³⁵Cl in the s1/2–d3/2 shell model with a Gaussian force

³⁵Cl is modelled as three protons and four neutrons outside an inert ²⁸Si core, in the finite basis of the orbits 1s1/2 and 0d3/2 at ε = 0 and 1.3 MeV. They interact only through the force v exp(−r₁₂²/(0.8 b)²), for oscillator orbitals of length b, with v = −48, −32, 16 and 80 MeV in triplet-even, singlet-even, triplet-odd and singlet-odd states. Bound the ground-state energy E, the lowest of 62 levels.

After allowing for any numerical error, bounds are rounded outwards (lower ones down, upper ones up). Gaps come from the printed numbers.

Diagonal elements of the interaction V, in MeV:
s1/2–s1/2, J = 0, 1: −1.65, −2.47
s1/2–d3/2, J = 1, 2: −2.08, −0.56 (T = 0) and 0.34, −0.35 (T = 1)
d3/2–d3/2, J = 0…3: −0.90, −0.33, −0.14, −1.68
Between J = 0 pairs in s1/2, d3/2, V ≈ [−1.65, −0.49; −0.49, −0.90].

Average over all determinants of protons (s1/2)² (d3/2)¹, neutrons (s1/2)² (d3/2)². Pair counts times means of the unrounded V, isospin 0 then 1, are 3·(−2.470) + 3·(−1.646) for s1/2–s1/2, 3·(−1.131) + 9·(−0.089) for s1/2–d3/2 and 1.25·(−1.273) + 1.75·(−0.266) for d3/2–d3/2. With Σε = 3.9, this centroid gives E ≤ −14.69.

H is the sum over 21 pairs of V + (ε₁ + ε₂)/6, whose lowest eigenvalues, with their (J, T), are at least −2.541 (1, 0), −2.153 (1, 0), −1.827 (0, 1) and −1.245 (3, 0). So E ≥ 21·(−2.541) ≥ −53.37. By Sasaki's bound one pair state holds at most (7 − 1)/2 = 3 pairs, so filling the multiplets gives E ≥ 9·(−2.541) + 9·(−2.153) + 3·(−1.827) ≥ −47.73.

Minimizing ⟨H⟩ over two-body density matrices that obey necessary conditions gives a lower bound. Coupled to good angular momentum, the matrix has 15 entries, with ⟨T²⟩ ≥ 3/4. D, Q and G require ⟨O†O⟩ ≥ 0 for O = aa, a†a† and a†a, and T1 and T2 require ⟨O†O + OO†⟩ ≥ 0 for a†a†a† and a†a†a, in blocks labelled by the rank and isospin of O. Where a row's optimum clearly violates a block not yet imposed, one is named.
conditions | blocks, largest size | E ≥ | gap | violated eigenvalue | time
D | 6, 3 | −43.72 | 2083% | G(1, 0): −3.4 | 10 ms
DQ | 12, 3 | −20.91 | 368% | G(1, 0): −1.2 | 20 ms
DG | 14, 4 | −17.14 | 84% | Q(2, 0): −0.016 | 20 ms
DQG | 20, 4 | −17.09 | 80% | T2(3/2, 1/2): −0.082 | 20 ms
+T1 | 27, 5 | −16.77 | 56% | T2(3/2, 1/2): −0.025 | 30 ms
+T2 | 36, 17 | −16.54 | 39% | – | 60 ms
From above, Hartree–Fock (60 ms) gives −15.50 and diagonalization (62 states, 7 ms) gives −16.02. So −16.54 ≤ E ≤ −16.02 MeV, with the lower bound from the +T2 row, whose own certificate isn't printed. Gaps to that upper bound are shares of 1.33 MeV, the trial state's gain below the centroid.

In the trial state, the DQG certificate's squares make up its gap of 1.07 MeV (G 95%, Q 5%). Of its 8 G blocks, these matter most. Listed, from unrounded values, are the lowest eigenvalue at the DQ optimum, the MeV lost if the block is dropped, its squares' value in the trial state, and the main transitions in its leading square.
block | eigenvalue | loss | value | transitions
(1, 0) | −1.24 | 0.53 | 0.15 | 63% s1/2→s1/2, 33% d3/2→s1/2
(1, 1) | −0.18 | 0.48 | 0.47 | 62% d3/2→s1/2, 25% d3/2→d3/2, 10% s1/2→s1/2
(3, 0) | −0.66 | 0.14 | 0.32 | 100% d3/2→d3/2
(0, 1) | −0.01 | 0.082 | 0.07 | 96% s1/2→s1/2, 4% d3/2→d3/2

The orbits' occupations (uncertified), and the number of pairs in the fullest J = 0 isotriplet, with I the total spin:
optimum | s1/2 | d3/2 | pairs | ⟨I²⟩
DQ | 3.00 | 4.00 | 6.21 | −37.3
DQG | 3.83 | 3.17 | 2.99 | 1.4
+T1 | 3.89 | 3.11 | 2.99 | 1.9
+T2 | 3.93 | 3.07 | 2.95 | 3.0
Hartree–Fock | 3.99 | 3.01 | 2.99 | 9.6
diagonalization | 3.94 | 3.06 | 2.93 | 3.8

With ⟨H⟩ ≤ −16.01 (just above the upper bound) added, the last rung proves that the lowest state has, on average, 3.63 to 4.00 nucleons in s1/2 and 2.99 to 3.37 in d3/2.